Bose–Hubbard model on the Shastry–Sutherland lattice at filling 1/2

Each site of the infinite Shastry–Sutherland lattice (a square lattice with orthogonal diagonals in every second square) holds any number of bosons, n = b†b. A site has 4 square bonds and 1 diagonal bond.
H = −Σ_square K_ij − 2 Σ_diagonal K_ij + Σ u_i, with K_ij = b_i†b_j + h.c. and u = 10n(n − 1).
Bound e, the lowest energy per site at mean density ⟨n⟩ = 1/2.

Bounds and percentage ranges are rounded outwards (lower ends down, upper ends up). Gaps and other percentages come from the printed numbers.

Anderson's bound writes H as a sum of overlapping cluster Hamiltonians h, each at least its lowest level. Single bonds need no chemical potential here. Each h conserves N = Σ n, so small N can be diagonalized (levels at or near the minimum are rounded down, to certified floors). For the tail of large N, h is bounded by a sum of one-site floors, since ±K_ij ≤ n_i + n_j.
A square bond has h = −K₁₂ + (1/6)(u₁ + u₂). On |1, 1⟩, |2, 0⟩ (symmetrized) it is [0, −2; −2, 10/3]. For N = 0…2 the lowest levels are 0, −1.0001, −0.937. For whole n the floor is (5/3)n² − (8/3)n ≥ 2n − 3 on each end, so h ≥ 2N − 6, which is at least 0 from N = 3 on.
A diagonal bond has 2 times the h of a square bond.
So e ≥ 2 × (−1.0001) + 1/2 × (−2.0002) ≥ −3.001.

For the star of bonds around a site, let h be 0.54u + 1.15n at the centre, plus the mean of 0.31u + 0.98n − 2K over its 4 square neighbours, plus 0.15u + 0.47n − K for its diagonal neighbour. For N = 0…7 the lowest levels are 0, −0.722, −0.949, −0.9553, −0.776, −0.383, 0.388, 1.643. For whole n the floor is 5.4n² − 7.25n ≥ 1.3n − 3.15 on the centre, 0.775n² − 1.03n ≥ 1.3n − 1.56 on each of 4 tips and 1.5n² − 2.03n ≥ 1.3n − 1.83 on one tip, so h ≥ 1.3N − 11.22, which is at least −0.82 from N = 8 on. The stars add up to H with u replaced by u + 2.6n, so e ≥ −1.3 − 0.9553 ≥ −2.256.

Trial states bound e from above. The best Gutzwiller product of one-site states that was found has probabilities P(0), P(1), … ≈ 0.520, 0.461, 0.019, <0.001, … with |⟨b⟩| = 0.63. From its unrounded amplitudes, on-site energy 0.396 and hopping −2.35 give e ≤ −1.954. Products of clusters of 2 sites, holding all the diagonal bonds, give −1.996. Those of 4 sites, holding 1/4 of the square bonds and all the diagonal bonds, give −2.012.

In the table, a cluster's bonds first have equal weights within a class, each with its share of its ends. Then each u, n and bond gets its own weight. The chemical potential is optimized for every entry. Sectors up to the listed N (lower for a row's smaller clusters) are certified one by one, on symmetric states, which hold the lowest level by Perron–Frobenius. A double star is a bond and every bond that touches it. A star's rim is the bonds among its tips. Gaps from the reweighted bounds to −2.012 are relative to T = 2.37, the size of the hopping energy in the cluster product.
clusters | sites | N ≤ | states in the largest sector | e ≥ (equal) | e ≥ (reweighted) | gap | seconds
bonds | 2, 2 | 24 | 13 | −3.001 | −3.001 | 42% | 0.1
triangles | 3 | 5 | 12 | −2.421 | −2.421 | 17% | 0.05
4-rings + diagonal bonds | 4, 2 | 6 | 16 | −2.630 | −2.575 | 24% | 0.09
two triangles on one bond | 4 | 6 | 30 | −2.407 | −2.406 | 17% | 0.1
stars | 6 | 9 | 233 | −2.257 | −2.256 | 10% | 0.3
stars with their rims | 6 | 9 | 728 | −2.299 | −2.253 | 10% | 0.6
double stars | 9, 8 | 13 | 37359 | −2.201 | −2.178 | 7.0% | 34

Once averaged over the lattice's symmetries, a state has the same ⟨n⟩, ⟨u⟩ and ⟨K⟩ throughout each class, and reweighting exploits that. The optimum of the equally weighted double stars has these uncertified averages (leaving out a cluster whose bonds' best weights are nearly 0, where any missing share lies):
part | averages | its best share of the class's u or K
α: 1 site of degree 5 | ⟨n⟩ = 0.50, ⟨u⟩ = 0.317 | 0.30
β: 1 site of degree 5 | ⟨n⟩ = 0.50, ⟨u⟩ = 0.316 | 0.31
γ: 3 sites of degree 1 | ⟨n⟩ = 0.46, ⟨u⟩ = 0.242 | 0.12
δ: 1 site of degree 2 | ⟨n⟩ = 0.50, ⟨u⟩ = 0.290 | 0.12
ε: 2 sites of degree 1 | ⟨n⟩ = 0.45, ⟨u⟩ = 0.237 | 0.07
ζ: 1 site of degree 1 | ⟨n⟩ = 0.52, ⟨u⟩ = 0.266 | 0.07
1 square bond α–β | ⟨K⟩ = 0.74 | 0.28
3 square bonds β–γ | ⟨K⟩ = 0.79 | 0.36
1 diagonal bond β–δ | ⟨K⟩ = 0.89 | 0.52
1 square bond α–δ | ⟨K⟩ = 0.77 | 0.12
2 square bonds α–ε | ⟨K⟩ = 0.79 | 0.23
1 diagonal bond α–ζ | ⟨K⟩ = 0.91 | 0.47
After reweighting, ⟨u⟩ = 0.316 on sites, ⟨K⟩ = 0.81 on square bonds and ⟨K⟩ = 0.87 on diagonal bonds. Leaving the weights of n, of u or of the bonds unoptimized gives −2.189, −2.193 or −2.200. With all weights free, also making equivalent sites agree on every P(n) up to n = 4 adds nothing visible. Thus −2.178 ≤ e ≤ −2.012, and the Gutzwiller bound is too high by 2.4% to 9.5% of T.

With the hopping scaled by s, using reweighted stars with their rims:
s | e ≥ | Gutzwiller e ≤ | its largest |⟨b⟩|
1/4 | −0.490 | −0.403 | 0.54
1/2 | −1.037 | −0.867 | 0.57
3/4 | −1.628 | −1.387 | 0.60
5/4 | −2.904 | −2.558 | 0.64
3/2 | −3.573 | −3.191 | 0.66
2 | −4.952 | −4.513 | 0.67
As e is concave in s, the true hopping energy at s = 1 is at least (−4.952 + 2.012)/1 = −2.94 and at most (−2.012 + 0.49)/0.75 < −2.029.